Bounds on the magnetization curve of the spin-1/2 Heisenberg antiferromagnet on the pendant-spin trellis lattice, J = (1, 3/4, 1/2, 1/2)

Spins 1/2 sit on the infinite trellis lattice with one extra site hanging from every site. Its 2D cell has four sites (A1, A2, B1, B2), and A1(1,0) is A1 shifted by (1,0) cells. Each cell's seven bonds form four symmetry classes:
class 1, J₁ = 1: A1–A1(1,0), A2–A2(1,0) (making chains)
class 2, J₂ = 3/4: A1–A2, A1–A2(1,0) (making chains)
class 3, J₃ = 1/2: A1–A2(0,1) (making dimers)
class 4, J₄ = 1/2: A1–B2, A2–B1 (to the pendant sites, making dimers)
H = Σ J Sᵢ·Sⱼ − h Σ Sᶻᵢ counts each bond once, with ħ = 1. Bound the ground-state energy per site e at every h ≥ 0, and the field h* at which all spins become polarized.

Decimal bounds and ranges are rounded outwards (lower ends down, upper ends up), the cone's coefficient of sin²θ up and its highest h down. Gaps and the trial energy's size come from the rounded bounds.

Let c₁, c₂, c₃, c₄ be the mean of ⟨S·S⟩ over each class, and m that of ⟨Sᶻ⟩, which by site letter is m = (1/2)m(A) + (1/2)m(B). Then e = (1/2)c₁ + (3/8)c₂ + (1/8)c₃ + (1/4)c₄ − hm. A piece with total spin T has Tᶻ ≤ T, so any rising line under its levels, plotted against T, is an operator inequality in Tᶻ. Averaged over the piece's symmetry copies, it holds for these means in any state. S₁, S₂, … are a piece's spins as listed, and a sum of spins shares its letter with its quantum number.

The bond A1–A1(1,0) has levels −3/4, 1/4 at T = 0, 1, so c₁ ≥ max[−3/4, 2m(A) − 3/4].
The bond A1–A2 likewise gives c₂ ≥ max[−3/4, 2m(A) − 3/4].
The bond A1–A2(0,1) likewise gives c₃ ≥ max[−3/4, 2m(A) − 3/4].
The bond A1–B2 likewise gives c₄ ≥ max[−3/4, m(A) + m(B) − 3/4].
(a) On the triangle {A1, A2, A2(1,0)}, T = S₁+S₂+S₃ gives S₁·S₂ + S₁·S₃ + S₂·S₃ = (1/2)T(T+1) − 9/8. Its lowest level for each T is −3/4, 3/4 at T = 1/2, 3/2, and Tᶻ averages to 3m(A). So
  c₁ + 2c₂ ≥ max[−3/4, (9/2)m(A) − 3/2].
(b) On the four-arm star {A1, B2, A1(1,0), A1(−1,0), A2(0,1)}, K = S₂+S₃+S₄+S₅ and T = S₁+K give S₁·K = (1/2)T(T+1) − (1/2)K(K+1) − 3/8. Its lowest level for each T is −1, −3/2, 1 at T = 1/2, 3/2, 5/2, and Tᶻ averages to 4m(A) + m(B). So
  2c₁ + c₃ + c₄ ≥ max[−3/2, 10m(A) + (5/2)m(B) − 21/4].

Minimizing e under these, with c₁ ≤ 1/4, c₂ ≤ 1/4, c₃ ≤ 1/4, c₄ ≤ 1/4, |m(A)| ≤ 1/2 and |m(B)| ≤ 1/2, gives a broken line:
h | optimal c₁, c₂, c₃, c₄ | optimal m(A), m(B) | e ≥
0 to 3/16 | −1/2, −1/8, 1/4, −3/4 | 1/8, −1/8 | −29/64
3/16 to 1/2 | −3/4, 0, 1/4, −1/4 | 0, 1/2 | −13/32 − (1/4)h
1/2 to 9/4 | −13/28, −1/7, −13/28, −3/28 | 1/7, 1/2 | −83/224 − (9/28)h
9/4 to 63/16 | −5/12, −1/6, −5/12, −1/12 | 1/6, 1/2 | −11/32 − (1/3)h
above 63/16 | 1/4, 1/4, 1/4, 1/4 | 1/2, 1/2 | 5/16 − (1/2)h
As e is concave in h, and its slope is at least −1/2, only the corners need proof, each by a positive combination of the inequalities:
  h = 0: e = (1/32)(−c₃) + (3/32)c₄ + (3/16)(c₁ + 2c₂) + (5/32)(2c₁ + c₃ + c₄) ≥ −1/128 − 9/128 − 9/64 − 15/64 = −29/64
  h = 3/16: e = (1/32)(−c₃) + (3/32)(c₄ − m(A) − m(B)) + (3/16)(c₁ + 2c₂) + (5/32)(2c₁ + c₃ + c₄) ≥ −1/128 − 9/128 − 9/64 − 15/64 = −29/64
  h = 1/2: e = (1/8)(−m(B)) + (1/16)(c₁ − 2m(A)) + (1/8)(c₄ − m(A) − m(B)) + (3/16)(c₁ + 2c₂) + (1/8)(2c₁ + c₃ + c₄) ≥ −1/16 − 3/64 − 3/32 − 9/64 − 3/16 = −17/32
  h = 9/4: e = (7/8)(−m(B)) + (5/16)(c₁ − 2m(A)) + (1/8)(c₃ − 2m(A)) + (1/4)(c₄ − m(A) − m(B)) + (3/16)(c₁ + 2c₂) ≥ −7/16 − 15/64 − 3/32 − 3/16 − 9/64 = −35/32
  h = 63/16: e = (55/32)(−m(B)) + (5/16)(c₁ − 2m(A)) + (1/8)(c₃ − 2m(A)) + (1/4)(c₄ − m(A) − m(B)) + (3/32)(2c₁ + 4c₂ − 9m(A)) ≥ −55/64 − 15/64 − 3/32 − 3/16 − 9/32 = −53/32

Trial states give upper bounds. In the cone state the spins have azimuth 0° at A1, 100° at A2, 280° at B1, 180° at B2, advancing by 160° and 80° per cell along the axes, and one polar angle θ. So e ≤ −0.2274 sin²θ + (5/16) cos²θ − (1/2)h cos θ, which is least at cos θ ≈ 0.4630 h, up to 1.
State 1 has each class-3 bond at its lowest level with T = Tᶻ = 0, and the other spins up: c₁ = 0, c₂ = 0, c₃ = −3/4, c₄ = 0 and m = 1/4, so e ≤ −3/32 − (1/4)h.
State 2 has all spins up: c₁ = 1/4, c₂ = 1/4, c₃ = 1/4, c₄ = 1/4 and m = 1/2, so e ≤ 5/16 − (1/2)h.

The pieces are added one at a time below. Gaps are relative to 0.227, the size of the trial energy at h = 0. The last column is what the inequalities allow once e is at most the trial energy, before that is rounded.
h | e ≥ from bonds | with (a) | with (b) | e ≤ | gap | m over its saturated value
0 | −0.938 | −0.657 | −0.454 | −0.227 (cone) | 100% | ≤ 0.73
1 | −1.063 | −0.782 | −0.692 | −0.343 (state 1) | 154% | ≤ 0.90
2 | −1.313 | −1.032 | −1.014 | −0.690 (cone) | 143% | 0.26 to 1.00
3 | −1.563 | −1.344 | −1.344 | −1.187 (state 2) | 69% | 0.52 to 1.00

Above h = 63/16 the lower bound equals the polarized state's energy, so h* ≤ 63/16. The cone is lower than that state up to h = 2.159. Small tilts εu, with u = −9, 9, −1, 1 on A1, A2, B1, B2 and reversed with each step along the first axis, do better. As Σ(uᵢ − uⱼ)² is 648, 324, 324 and 200 by class, they change a cell's energy by ε²/2 times hΣSᵢuᵢ² − ΣJSᵢSⱼ(uᵢ − uⱼ)² = 82h − 1153/4, which is negative for h < 1153/328. So 3.515 ≤ h* ≤ 3.938.